Making a bootstrap see the offset charge of a loop of three Josephson junctions

Superconducting islands 1 and 2 and the ground, 0, are joined by the junctions 1–0, 1–2 and 2–0. A junction of the default area, 1, has capacitance C and Josephson energy 1, in units of e²/2C. H = 4(n − g)ᵀc⁻¹(n − g) + V, where c is the capacitance matrix in units of C, nⱼ = −i ∂/∂φⱼ counts Cooper pairs, with no cut-off, the offset charges are g = (0.2, 0.75), and
  V = −cos φ₁ − cos φ₂ − cos(φ₁ − φ₂).
Bound the ground energy E₀.

Bounds, including those on the charging energy, ε and the shift, are rounded outwards (lower ones down, upper ones up). Gaps and percentages come from the printed numbers.

Here c = [2, −1; −1, 2], so the charging energy at g = 0 is (8n₁² + 8n₁n₂ + 8n₂²)/3. With the offsets it is (400n₁² + 400n₁n₂ + 400n₂² − 460n₁ − 680n₂ + 301)/150. With uⱼ = exp(iφⱼ), n − g has the same commutators as n, so squares alone can't prove more than the ground energy at g = 0. But charges are integers, which makes each of these products P nonnegative:
  n₁(n₁ − 1), n₂(n₂ − 1), (n₁ + n₂)(n₁ + n₂ − 1), (n₁ − n₂)(n₁ − n₂ + 1)

Subtracting
  0.2n₂(n₂ − 1)
leaves the charging energy (400n₁² + 400n₁n₂ + 370n₂² − 460n₁ − 650n₂ + 301)/150, which is at least 0.0361 for all real n. Its offset can only raise the energy, so E₀ ≥ 0.0361 + min ε, where ε is the local energy of any exp F under (40n₁² + 40n₁n₂ + 37n₂²)/15 + V. Take
  F = 0.28 cos φ₁ + 0.31 cos φ₂ + 0.31 cos(φ₁ − φ₂)
  ∂₁F = −0.28 sin φ₁ − 0.31 sin(φ₁ − φ₂)
  ∂₂F = −0.31 sin φ₂ + 0.31 sin(φ₁ − φ₂)
  ε = (−102474 − 108674 cos φ₁ − 105320 cos φ₂ + 31360 cos 2φ₁ + 34720 cos(φ₁ + φ₂) − 105320 cos(φ₁ − φ₂) + 35557 cos 2φ₂ + 34720 cos(2φ₁ − φ₂) + 32674 cos(φ₁ − 2φ₂) + 35557 cos(2φ₁ − 2φ₂))/300000
A sum of squares proves ε ≥ −1.03, so E₀ ≥ −0.9939. On the charge states (−1, 1), (0, 0), (0, 1), (1, 0), (1, 1),
  H = [481/150, −0.5, −0.5, 0, 0; −0.5, 301/150, −0.5, −0.5, 0; −0.5, −0.5, 0.14, −0.5, −0.5; 0, −0.5, −0.5, 241/150, −0.5; 0, 0, −0.5, −0.5, 361/150],
and the vector (0.18, 0.32, 1, 0.39, 0.24) gives E₀ ≤ −0.42.

Level L imposes ⟨O†O⟩ ≥ 0 on products of up to L of V's exponentials, or up to L − 1 and one charge, and ⟨O†PO⟩ ≥ 0 on products of up to L − 1. The duals are checked exactly. The gap is the distance to the best upper bound, relative to the shift E₀(g) − E₀(0) ≈ 0.0638.

L | free moments | lower bound without P | with P | gap | seconds
1 | 20 | −1.011 | −1.007 | 6.1 | 0.04
2 | 98 | −0.71011 | −0.65951 | 0.65 | 0.4
3 | 248 | −0.6832 | −0.6204 | 0.034 | 8

A trial state with all |nⱼ| ≤ 15 gives E₀ ≤ −0.6182. At g = 0, the last bound without P and a similar trial state put E₀(0) in [−0.6832, −0.6821], so the shift lies in [0.0617, 0.0650]. At level 2 the heaviest term with P is about 0.68 O†PO, with P = n₂(n₂ − 1) and O ≈ 1 − 0.1u₂ − 0.1u₂⁻¹ − 0.1u₁u₂⁻¹ − 0.1u₁⁻¹u₂, rounded to tenths and without any smaller terms.

kept at level 2 (selected cases) | lower bound | part of the full gain
no P | −0.71011 | 0%
only ⟨P⟩ ≥ 0 | −0.70953 | 1.1%
only single islands' P | −0.65951 | 100%
only P = n₁(n₁ − 1) | −0.68331 | 53.0%
only P = n₂(n₂ − 1) | −0.66514 | 88.9%
only P = (n₁ + n₂)(n₁ + n₂ − 1) | −0.71000 | 0.2%
everything | −0.65951 | 100%

The last optimum without P has ⟨n⟩ = g, and its least ⟨P⟩ is ⟨n₂(n₂ − 1)⟩ = −0.020, which no integer charge allows.

As the first offset varies, with the products P shifted to follow it:

g₁ | E₀, from level 2 and a trial state
0 | [−0.649, −0.607]
0.4 | [−0.596, −0.555]
0.6 | [−0.531, −0.498]
0.8 | [−0.575, −0.535]